Certified correlations of the spin-½ Heisenberg two-leg ladder

Each cell n ∈ ℤ has spins aₙ and bₙ of length ½ (ħ = 1), and

H = Σₙ [−aₙ·aₙ₊₁ − bₙ·bₙ₊₁ + aₙ·bₙ].

Bound the mean of O = aₙ·bₙ, averaged over n, in every ground state, and then other correlations.

Bounds, including those on probabilities, are rounded outwards (lower ones down, upper ones up). Widths and probabilities come from the printed bounds.

The spectrum of O runs from −0.75 to 0.25. A matrix-product state of bond dimension χ = 48 has energy at most U = −0.979 per cell. A ground state of H is a trial state for H + tΣₙO, so if that operator's energy is at least L(t), then t⟨O⟩ ≥ L(t) − U.

For t = 1, that operator is the sum of the translates of

K = −0.1 a₁·a₂ − 0.9 a₂·a₃ − b₁·b₂ + 0.3 a₁·b₁ + 1.7 a₂·b₂.

The sectors of K begin at −1.667 for total spin ½, −1.335 for 3/2 and 0 for 5/2. So ⟨O⟩ ≥ (−1.667 + 0.979)/1 ≥ −0.688.

For t = −1, take

K = −a₁·a₂ − b₁·b₂.

The sectors of K begin at −0.5 for total spin 0, −0.5 for 1 and −0.5 for 2. So ⟨O⟩ ≤ (−0.5 + 0.979)/(−1) ≤ −0.479.

Averaged over translations, any state's density matrix on the consecutive sites a₁, b₁, a₂, b₂, a₃, b₃, a₄, b₄, a₅, b₅ (written a₁…b₅) has equal marginals on its first and last eight spins. Minimizing the energy over all such matrices, at round values of t picked with hindsight from the optimization below, gives:

t | L(t) | ⟨O⟩
−0.5 | −0.712 | ≤ −0.534
−0.2 | −0.8705 | ≤ −0.542
−0.1 | −0.9282 | ≤ −0.508
0.2 | −1.1114 | ≥ −0.662
0.5 | −1.307 | ≥ −0.656
1 | −1.647 | ≥ −0.668

With t optimized for each side, and shown rounded, the interval closes as follows. Each row rests on separate certificates, which are not printed. Widths are fractions of the operator's spectral range.

best cluster tried of each length, by L(0) | L(0) | best t (lower, upper) | ⟨O⟩ | width | time
a₁…b₂ | −1.073 | 3.0, −1.0 | −0.723 to −0.478 | 25% | 0.06 s
a₁…a₃ | −1.018 | 1.1, −0.65 | −0.688 to −0.491 | 20% | 0.07 s
a₁…b₃ | −1.018 | 1.09, −0.65 | −0.688 to −0.491 | 20% | 0.1 s
a₁…a₄ | −0.997 | 0.60, −0.417 | −0.667 to −0.520 | 15% | 0.1 s
a₁…b₄ | −0.997 | 0.60, −0.417 | −0.667 to −0.520 | 15% | 0.2 s
a₁…a₅ | −0.9877 | 0.384, −0.28 | −0.653 to −0.546 | 11% | 0.3 s
a₁…b₅ | −0.9877 | 0.384, −0.28 | −0.653 to −0.546 | 11% | 1 s

Without any U, a₁…b₅ allows −0.75 to 0.25; with U = −0.74999 (χ = 1), −0.75 to −0.249; with U = −0.909 (χ = 2), −0.724 to −0.416; with U = −0.9693 (χ = 4), −0.673 to −0.518.

The same method bounds other means. The last two columns, from the density matrix that gives L(0) and from the trial state, are uncertified.

operator | spectral range | proved on a₁…b₅ | width | at L(0) | trial state
aₙ·aₙ₊₁ | 1 | 0.163 to 0.217 | 5.4% | 0.192 | 0.181
aₙ·bₙ | 1 | −0.653 to −0.546 | 11% | −0.604 | −0.617
bₙ·aₙ₊₁ | 1 | −0.303 to −0.199 | 10% | −0.250 | −0.236
bₙ·aₙ₊₂ | 1 | −0.235 to −0.085 | 15% | −0.160 | −0.116
aₙ·aₙ₊₂ | 1 | 0.084 to 0.194 | 11% | 0.145 | 0.107
bₙ·aₙ₊₃ | 1 | −0.235 to −0.049 | 19% | −0.160 | −0.065
aₙ·aₙ₊₃ | 1 | 0.047 to 0.194 | 15% | 0.145 | 0.063
bₙ·aₙ₊₄ | 1 | −0.303 to −0.003 | 30% | −0.250 | −0.038
aₙ·aₙ₊₄ | 1 | 0.004 to 0.217 | 21% | 0.192 | 0.037

These averages over n have consequences. The spins aₙ and bₙ are entangled for at least some n, as −0.546 < −0.25, the limit for separable states, and form a singlet with mean probability 79.6 to 90.3%.